A local average in the two-species Widom–Rowlinson gas on the hyperkagome lattice

The infinite hyperkagome lattice has sites A to F in each cell (x,y,z). The bonds are A–B(1,0,0), A–C, A–D, A–F(0,0,−1), B–C, B–E, B–F(−1,0,−1), C–D, C–E, D–E(0,−1,0), D–F, E–F(0,1,0) and their translates, where a bare letter means cell 0. Each site is empty (0, with n = 0) or holds a particle a or b (n = 1). cᵢⱼ is 1 for two particles of different species and otherwise 0. The Boltzmann weight has a factor (1 − cᵢⱼ) for each bond and (1/6)^nᵢ for each site. Bound ⟨nᵢ⟩ on site A, averaged over the lattice's symmetries, in any periodic Gibbs state.

Bounds are rounded outwards (lower ones down, upper ones up), and the gaps between them come from the printed numbers.

Averaging over lattice symmetries and permuting the species keeps a state Gibbs. In a Gibbs state any finite set of free sites has Boltzmann probabilities given its boundary (the Dobrushin–Lanford–Ruelle equations), but the boundary's distribution is unknown. So any quantity's average lies between its least and greatest conditional mean, and terms that average to zero by symmetry may be added to it first. The tables give these conditional means, with one boundary state for each distinct row of means, and in each ⟨X⟩ is the wanted average. Boundary states that break an exclusion, or leave the free sites no allowed state, cannot occur and are left out.

Let site 0 = A be free, with the boundary 1 = B(1,0,0), 2 = C, 3 = D, 4 = F(0,0,−1). Take X = n₀, Y = (n₁ + n₂ + n₃ + n₄)/4, V = (n₀n₁ + n₀n₂ + n₀n₃ + n₀n₄)/4 and W = (n₁n₄ + n₂n₃)/2. By symmetry ⟨X⟩ = ⟨Y⟩ and ⟨V⟩ = ⟨W⟩.
boundary | odds 0:a:b | X | Y | V | W | X − (1/3)(X − Y) + (1/6)(V − W) | X − (1/6)(X − Y) + (1/11)(V − W)
0000 | 6:1:1 | 1/4 | 0 | 0 | 0 | 1/6 | 0.208
000a | 6:1:0 | 1/7 | 1/4 | 1/28 | 0 | 0.185 | 0.164
00aa | 6:1:0 | 1/7 | 1/2 | 1/14 | 0 | 0.274 | 193/924
00ab | 1:0:0 | 0 | 1/2 | 0 | 0 | 1/6 | 0.083
0aa0 | 6:1:0 | 1/7 | 1/2 | 1/14 | 1/2 | 0.190 | 0.163
0aaa | 6:1:0 | 1/7 | 3/4 | 3/28 | 1/2 | 0.280 | 0.208
0aab | 1:0:0 | 0 | 3/4 | 0 | 1/2 | 1/6 | 0.080
aaaa | 6:1:0 | 1/7 | 1 | 1/7 | 1 | 0.286 | 0.208
abba | 1:0:0 | 0 | 1 | 0 | 1 | 1/6 | 0.076
X − (1/3)(X − Y) + (1/6)(V − W) is least at 0000, 00ab and two other rows, so ⟨X⟩ ≥ 1/6. X − (1/6)(X − Y) + (1/11)(V − W) is greatest at 00aa, so ⟨X⟩ ≤ 193/924.

Let sites 0 = A and 1 = B(1,0,0) be free, with the boundary 2 = C, 3 = D, 4 = F(0,0,−1), 5 = C(1,0,0), 6 = E(1,0,0). Take X = (n₀ + n₁)/2, Y = (n₂ + n₃ + n₄ + n₅ + n₆)/5, V = (n₀n₄ + n₁n₄)/2 and W = (n₂n₃ + n₅n₆)/2. By symmetry ⟨X⟩ = ⟨Y⟩ and ⟨V⟩ = ⟨W⟩.
boundary | odds 00:0a:0b:a0:aa:b0:bb | X | Y | V | W | X − (26/95)(X − Y) + (7/64)(V − W) | X − (1/9)(X − Y) + (1/21)(V − W)
00000 | 36:6:6:6:1:6:1 | 7/31 | 0 | 0 | 0 | 483/2945 | 56/279
0000a | 36:6:0:6:1:6:0 | 2/11 | 1/5 | 0 | 0 | 0.187 | 0.184
000aa | 36:6:0:6:1:6:0 | 2/11 | 2/5 | 0 | 1/2 | 0.187 | 0.182
00a00 | 36:6:0:6:1:0:0 | 1/7 | 1/5 | 1/7 | 0 | 0.174 | 0.156
00a0a | 36:6:0:6:1:0:0 | 1/7 | 2/5 | 1/7 | 0 | 0.229 | 0.178
00a0b | 6:0:0:1:0:0:0 | 1/14 | 2/5 | 1/14 | 0 | 0.169 | 0.111
00aaa | 36:6:0:6:1:0:0 | 1/7 | 3/5 | 1/7 | 1/2 | 0.229 | 0.177
00abb | 6:0:0:1:0:0:0 | 1/14 | 3/5 | 1/14 | 1/2 | 0.169 | 0.110
0a00a | 36:6:0:6:1:0:0 | 1/7 | 2/5 | 0 | 0 | 0.213 | 0.171
0a00b | 6:0:1:1:0:0:0 | 1/8 | 2/5 | 0 | 0 | 0.200 | 0.156
0a0aa | 36:6:0:6:1:0:0 | 1/7 | 3/5 | 0 | 1/2 | 0.213 | 0.170
0a0bb | 6:0:1:1:0:0:0 | 1/8 | 3/5 | 0 | 1/2 | 0.200 | 0.154
0aa0a | 36:6:0:6:1:0:0 | 1/7 | 3/5 | 1/7 | 0 | 0.284 | 0.200
0aa0b | 6:0:0:1:0:0:0 | 1/14 | 3/5 | 1/14 | 0 | 0.224 | 0.134
0aaaa | 36:6:0:6:1:0:0 | 1/7 | 4/5 | 1/7 | 1/2 | 0.284 | 0.199
0aabb | 6:0:0:1:0:0:0 | 1/14 | 4/5 | 1/14 | 1/2 | 0.224 | 0.132
0ab0a | 1:0:0:0:0:0:0 | 0 | 3/5 | 0 | 0 | 0.1642 | 0.067
0abaa | 1:0:0:0:0:0:0 | 0 | 4/5 | 0 | 1/2 | 0.1643 | 0.065
aa0aa | 36:6:0:6:1:0:0 | 1/7 | 4/5 | 0 | 1 | 0.213 | 0.168
aa0bb | 6:0:1:1:0:0:0 | 1/8 | 4/5 | 0 | 1 | 0.200 | 0.152
aaaaa | 36:6:0:6:1:0:0 | 1/7 | 1 | 1/7 | 1 | 0.284 | 0.197
aaabb | 6:0:0:1:0:0:0 | 1/14 | 1 | 1/14 | 1 | 0.224 | 0.130
aabaa | 1:0:0:0:0:0:0 | 0 | 1 | 0 | 1 | 0.1643 | 0.063
X − (26/95)(X − Y) + (7/64)(V − W) is least at 00000, so ⟨X⟩ ≥ 483/2945. X − (1/9)(X − Y) + (1/21)(V − W) is greatest at 00000, so ⟨X⟩ ≤ 56/279.

Let sites 0 = F(0,0,−1), 1 = A and 2 = B(1,0,0) be free, with the boundary 3 = D(0,0,−1), 4 = E(0,−1,−1), 5 = C, 6 = D, 7 = C(1,0,0), 8 = E(1,0,0). Take X = (n₀ + n₁ + n₂)/3, Y = (n₃ + n₄ + n₅ + n₆ + n₇ + n₈)/6, V = (n₀n₃ + n₀n₄ + n₁n₅ + n₁n₆ + n₂n₇ + n₂n₈)/6 and W = (n₃n₄ + n₅n₆ + n₇n₈)/3. By symmetry ⟨X⟩ = ⟨Y⟩ and ⟨V⟩ = ⟨W⟩.
boundary | X | Y | V | W | X − (10/71)(X − Y) + (5/67)(V − W) | X − (5/46)(X − Y) + (7/120)(V − W)
000000 | 49/235 | 0 | 0 | 0 | 0.1791 | 0.186
00000a | 77/421 | 1/6 | 49/2526 | 0 | 0.182 | 0.182
0000aa | 77/421 | 1/3 | 49/1263 | 1/3 | 0.182 | 0.182
000a0a | 61/379 | 1/3 | 49/1137 | 0 | 0.188 | 0.182
000a0b | 14/93 | 1/3 | 7/186 | 0 | 0.1791 | 0.173
000aaa | 61/379 | 1/2 | 49/758 | 1/3 | 0.189 | 0.182
000abb | 14/93 | 1/2 | 7/124 | 1/3 | 0.1791 | 0.172
00aaaa | 61/379 | 2/3 | 98/1137 | 2/3 | 0.189 | 0.182
00aabb | 14/93 | 2/3 | 7/93 | 2/3 | 0.1791 | 0.172
0a0a0a | 1/7 | 1/2 | 1/14 | 0 | 0.198 | 0.186
0a0a0b | 4/33 | 1/2 | 2/33 | 0 | 0.1791 | 0.166
0a0aaa | 1/7 | 2/3 | 2/21 | 1/3 | 0.199 | 0.186
0a0abb | 4/33 | 2/3 | 13/165 | 1/3 | 0.1790 | 0.166
0a0baa | 4/33 | 2/3 | 9/110 | 1/3 | 0.1793 | 0.166
0aaaaa | 1/7 | 5/6 | 5/42 | 2/3 | 0.199 | 0.186
0aaabb | 4/33 | 5/6 | 1/10 | 2/3 | 0.1792 | 0.166
0abbbb | 4/33 | 5/6 | 17/165 | 2/3 | 0.1794 | 0.166
aaaaaa | 1/7 | 1 | 1/7 | 1 | 0.200 | 599/3220
aaaabb | 4/33 | 1 | 4/33 | 1 | 0.1794 | 0.165
X − (10/71)(X − Y) + (5/67)(V − W) is least at 0a0abb, so ⟨X⟩ ≥ 0.1790. X − (5/46)(X − Y) + (7/120)(V − W) is greatest at aaaaaa, so ⟨X⟩ ≤ 599/3220.

Using every such identity gives a linear program for the boundary states' probabilities. Each row below adds one set of free sites, which replaces any that it contains. Gaps are relative to |⟨nᵢ⟩|, which is 0.182 at the last row's midpoint.
region added | unknowns | ⟨nᵢ⟩ ≥ | ⟨nᵢ⟩ ≤ | gap | time
each single site | 11 | 0.166 | 0.209 | 24% | <0.01 s
A, B(1,0,0) | 44 | 0.1759 | 0.1859 | 5.5% | 0.01 s
F(0,0,−1), A, B(1,0,0) | 37 | 0.1791 | 0.1859 | 3.7% | 0.01 s
A, C, B(1,0,0) | 158 | 0.1791 | 0.1844 | 2.9% | 0.06 s
A, B, C, B(1,0,0) | 389 | 0.1801 | 0.1831 | 1.6% | 0.3 s
F(0,0,−1), A, C, D, B(1,0,0) | 689 | 0.18142 | 0.18241 | 0.54% | 1 s

In row 4, the range is [0.0000, 0.2243] from one region and its own symmetries alone, [0.1775, 0.1951] with identities between single sites and [0.1791, 0.1844] with those between pairs. The largest shifts, in total variation, that each neighbour alone can cause in a site's distribution sum to as much as 4×1/7 ≈ 0.571, so Dobrushin's criterion proves the Gibbs state unique. With the weight (1/6)^(nᵢ) changed to w^(nᵢ), row 4 gives [0.0779, 0.0783] at w = 1/20, [0.1297, 0.1315] at w = 1/10, [0.2237, 0.2357] at w = 1/4 and [0.2795, 0.3078] at w = 2/5.